Spin conditions in density-matrix bounds: thiazole (C₃H₃NS) with C3–H3 at 1.6 Å, (6e, 6o)

The model geometry is planar Cs, with these bond lengths in Å: C1–C2 1.36; C1–N 1.35; C2–S 1.72; C3–S 1.74; C3–N 1.28; C1–H1 1.07; C2–H2 1.07; C3–H3 1.07. Angles: N–C1–C2 115°, S–C2–C1 110°, H1–C1–C2 126°, H2–C2–C1 129°, H3–C3–N 124°. From there C3–H3 is set to 1.6 Å, the pieces moving rigidly. H is the Coulomb Hamiltonian of 6 electrons in the 6 natural orbitals of a CASSCF/6-31G solution, averaged equally over ³A′ and ¹A′, with 19 inner orbitals (17 a′, 2 a″) kept full. This finite model is defined by its integrals in double precision, and its lower bounds say nothing about the continuum.

Orbitals (Cs labels; main atomic weights):
1 (a′): σ(C3–H3); H3 1s 46%, C3 2p 37%
2 (a″): π(C–N); N 2p 48%, C1 2p 30%
3 (a″): π(C1–C2, C3–N); C2 2p 41%, C3 2p 30%
4 (a″): π*(C–C, C–S, C–N); C2 2p 36%, C3 2p 30%, C1 2p 16%
5 (a″): π*(C–C, C–N); N 2p 39%, C1 2p 32%
6 (a′): σ*(C3–H3); H3 1s 54%, C3 2p 27%

The determinant Φ with occupations |221100⟩ and unpaired spins up lies at −566.9217 hartree. E is H's lowest triplet eigenvalue, in millihartree (mEh) from there, and −E will be called the correlation energy. How much does each way of imposing the spin tighten the lower bound, and can the bounds order the triplet and the singlet of this H?

Energy bounds are rounded outwards (lower ones down, upper ones up), unless marked ≈. The gaps and percentages that follow come from the printed numbers.

⟨H⟩ is linear in the one- and two-electron density matrices (the moments), so its minimum under conditions that every state obeys is a lower bound, here certified in interval arithmetic. The minimizing moments are called the optimum. With annihilators a, occupations n = a†a and their total N, ⟨B†B⟩ ≥ 0 for any linear combination B of monomials aa (D), a†a† (Q) or a†a (G). For aaa (T1) or a†aa (T2), the three-electron terms cancel in ⟨B†B + BB†⟩ ≥ 0. T2′ is ⟨B†B + CC†⟩ ≥ 0, where C is of type a†aa and B adds single annihilators to it.

Full CI (93 ³A′ functions) gives a state Ψ with the leading weights |221100⟩ 0.825, |212010⟩ 0.059, |021102⟩ 0.035, |201120⟩ 0.017, |122001⟩ 0.011, |210210⟩ 0.0098 and occupations 1.896, 1.863, 1.059, 0.942, 0.135, 0.104. Ψ proves E ≤ −97.958 and is numerically exact, so a lower bound's gap to that is its own slack. The lowest singlet (¹A′, led by |222000⟩ 0.865, |022002⟩ 0.036) is at most −236.934, the lowest quintet (⁵A′, led by |121101⟩ 0.853, |112011⟩ 0.063) is at most 122.9 and the lowest septet (⁷A′, led by |111111⟩ 1.00) is at most 379.2.

With only ⟨X(N − 6)⟩ = 0, for X = 1 or a†a, every spin is admitted, so the singlet caps the bound at −236.934. ⟨X(S_z − 1)⟩ = 0 admits every S ≥ 1. ⟨S²⟩ = 2 on spin-averaged moments admits mixtures, such as 5/6 singlet and 1/6 septet (5/6×0 + 1/6×12 = 2). Those trial states give 5/6×(−236.934) + 1/6×379.2 ≈ −134.2, which is below E and caps that bound. One can also fix ⟨S²⟩ together with any S_z of the triplet. In the top component, S_z = 1, which is Ψ's and has 4 ↑ and 2 ↓ electrons, ⟨S₋S₊⟩ = 2 − 1×2 = 0, so ⟨XS₊⟩ = 0 as well.

Lower bounds on E, with gaps over the correlation energy:
imposed | moments | DQG | DQG+T1 | DQG+T1+T2′ | seconds | ⟨S²⟩ at DQG
no spin | 204 | −244.8 (150%) | −238.6 (144%) | −237.2 (142%) | 0.1/0.2/1 | 0.01
S², averaged | 204 | −166.3 (70%) | −137.8 (41%) | −136.0 (39%) | 0.1/0.2/0.9 | 2.00
S_z = 1 alone | 500 | −100.78 (2.9%) | −98.274 (0.32%) | −98.014 (0.057%) | 0.4/0.8/4.0 | 2.00
S², S_z = 0 | 500 | −166.3 (70%) | −137.8 (41%) | −136.0 (39%) | 0.4/0.6/3.5 | 2.00
S², S_z = 1, S₊ | 500 | −100.72 (2.8%) | −98.270 (0.32%) | −98.011 (0.054%) | 0.4/0.8/4.1 | 2.00

The top component closes 96% of the averaged DQG gap. In a true triplet, the projection theorem gives that component's n↑, n↓ = n/2 ± 1/2 ⟨s·S⟩ for an orbital with occupation n and spin s. At the DQG optima (uncertified):
orbital | n↑, n↓ in Ψ | top component | averaged n | averaged ⟨s·S⟩ | implied n↑, n↓
1 | 0.957, 0.939 | 0.955, 0.932 | 1.766 | 0.332 | 1.049, 0.717
2 | 0.974, 0.889 | 0.973, 0.889 | 1.763 | 0.331 | 1.047, 0.716
3 | 0.978, 0.081 | 0.978, 0.085 | 1.752 | 0.336 | 1.044, 0.708
4 | 0.919, 0.023 | 0.915, 0.023 | 0.247 | 0.344 | 0.296, −0.049
5 | 0.111, 0.024 | 0.110, 0.025 | 0.237 | 0.323 | 0.280, −0.043
6 | 0.060, 0.044 | 0.069, 0.045 | 0.235 | 0.333 | 0.284, −0.049
No triplet has n₁↑ = 1.049, n₂↑ = 1.047, n₃↑ = 1.044, n₄↓ = −0.049, n₅↓ = −0.043 or n₆↓ = −0.049.

Even in the top component, the DQG optimum violates T1, for example on orbitals 1 [σ(C3–H3)], 3 [π(C1–C2, C3–N)] and 6 [σ*(C3–H3)]. Take B₁ = a₆↓a₆↑a₃↓ and B₂ = a₆↑a₃↓a₁↓ (braces are anticommutators).
rounded mean of | Ψ | DQG
{B₁†, B₁} = n₃↓n₆↑n₆↓ + (1−n₃↓)(1−n₆↑)(1−n₆↓) = 1 − n₃↓ − n₆↑ − n₆↓ + n₃↓n₆↑ + n₃↓n₆↓ + n₆↑n₆↓ | 0.8750 | 0.8727
{B₂†, B₂} = n₁↓n₃↓n₆↑ + (1−n₁↓)(1−n₃↓)(1−n₆↑) | 0.0032 | 0.0005
{B₁†, B₂} = [n₃↓n₆↑ − (1−n₃↓)(1−n₆↑)]a†₆↓a₁↓ = −(1 − n₃↓ − n₆↑)a†₆↓a₁↓ | −0.0382 | −0.0397
In the last column the cross term's size exceeds the Cauchy–Schwarz limit √(0.8727×0.0005) = 0.0209. For B = B₁ + 15B₂, ⟨B†B + BB†⟩ = 0.8727 + 225×0.0005 − 30×0.0397 = −0.2058, against 0.4490 in Ψ. Alone, this 2×2 block gains next to nothing.

There too, the DQG optimum violates T2, for example on orbitals 1 [σ(C3–H3)], 3 [π(C1–C2, C3–N)] and 6 [σ*(C3–H3)]. Take B₁ = a†₃↓a₁↓a₁↑ and B₂ = a†₃↓a₆↓a₁↑.
rounded mean of | Ψ | DQG
{B₁†, B₁} = n₁↑n₁↓(1−n₃↓) + (1−n₁↑)(1−n₁↓)n₃↓ = n₃↓ + n₁↑n₁↓ − n₁↑n₃↓ − n₁↓n₃↓ | 0.8750 | 0.8740
{B₂†, B₂} = n₁↑(1−n₃↓)n₆↓ + (1−n₁↑)n₃↓(1−n₆↓) | 0.0032 | 0.0002
{B₁†, B₂} = [n₁↑(1−n₃↓) − (1−n₁↑)n₃↓]a†₁↓a₆↓ = (n₁↑ − n₃↓)a†₁↓a₆↓ | 0.0382 | 0.0396
In the last column the cross term's size exceeds the Cauchy–Schwarz limit √(0.8740×0.0002) = 0.0132. For B = B₁ − 14B₂, ⟨B†B + BB†⟩ = 0.8740 + 196×0.0002 − 28×0.0396 = −0.1956, against 0.4326 in Ψ. Alone, this 2×2 block gains next to nothing.

With averaged moments, the DQG optimum violates T1, for example on orbitals 1 [σ(C3–H3)], 5 [π*(C–C, C–N)] and 6 [σ*(C3–H3)]. Take B₁ = a₆↑a₅↑a₁↓ and B₂ = a₆↑a₅↓a₁↑.
rounded mean of | averaged Ψ | DQG
{B₁†, B₁} = n₁↓n₅↑n₆↑ + (1−n₁↓)(1−n₅↑)(1−n₆↑) = 1 − n₁↓ − n₅↑ − n₆↑ + n₁↓n₅↑ + n₁↓n₆↑ + n₅↑n₆↑ | 0.004 | 0.018
{B₂†, B₂} = n₁↑n₅↓n₆↑ + (1−n₁↑)(1−n₅↓)(1−n₆↑) | 0.008 | −0.001
{B₁†, B₂} = [n₆↑ + (1−n₆↑)]a†₁↓a†₅↑a₅↓a₁↑ = a†₁↓a†₅↑a₅↓a₁↑ | 0.000 | 0.038
The last column's −0.001 for B₂ is already impossible, and the cross term makes it worse. For B = B₁ − B₂, ⟨B†B + BB†⟩ = 0.018 − 0.001 − 2×0.038 = −0.059, against 0.012 in the averaged Ψ.

The singlet is bounded with averaged moments and ⟨S²⟩ = 0. With the top component's bounds and the two trial energies, that encloses its height above the triplet.
conditions | singlet ≥ | at least | at most
DQG | −244.64 | −244.64 − (−97.958) = −146.682 | −236.934 − (−100.72) = −136.214
DQG+T1 | −238.279 | −238.279 − (−97.958) = −140.321 | −236.934 − (−98.270) = −138.664
DQG+T1+T2′ | −237.122 | −237.122 − (−97.958) = −139.164 | −236.934 − (−98.011) = −138.923
DQG proves that the singlet is the lower of the two in these orbitals, and the last rung pins the splitting to a width of 0.241, or 0.17% of the trial energies' difference.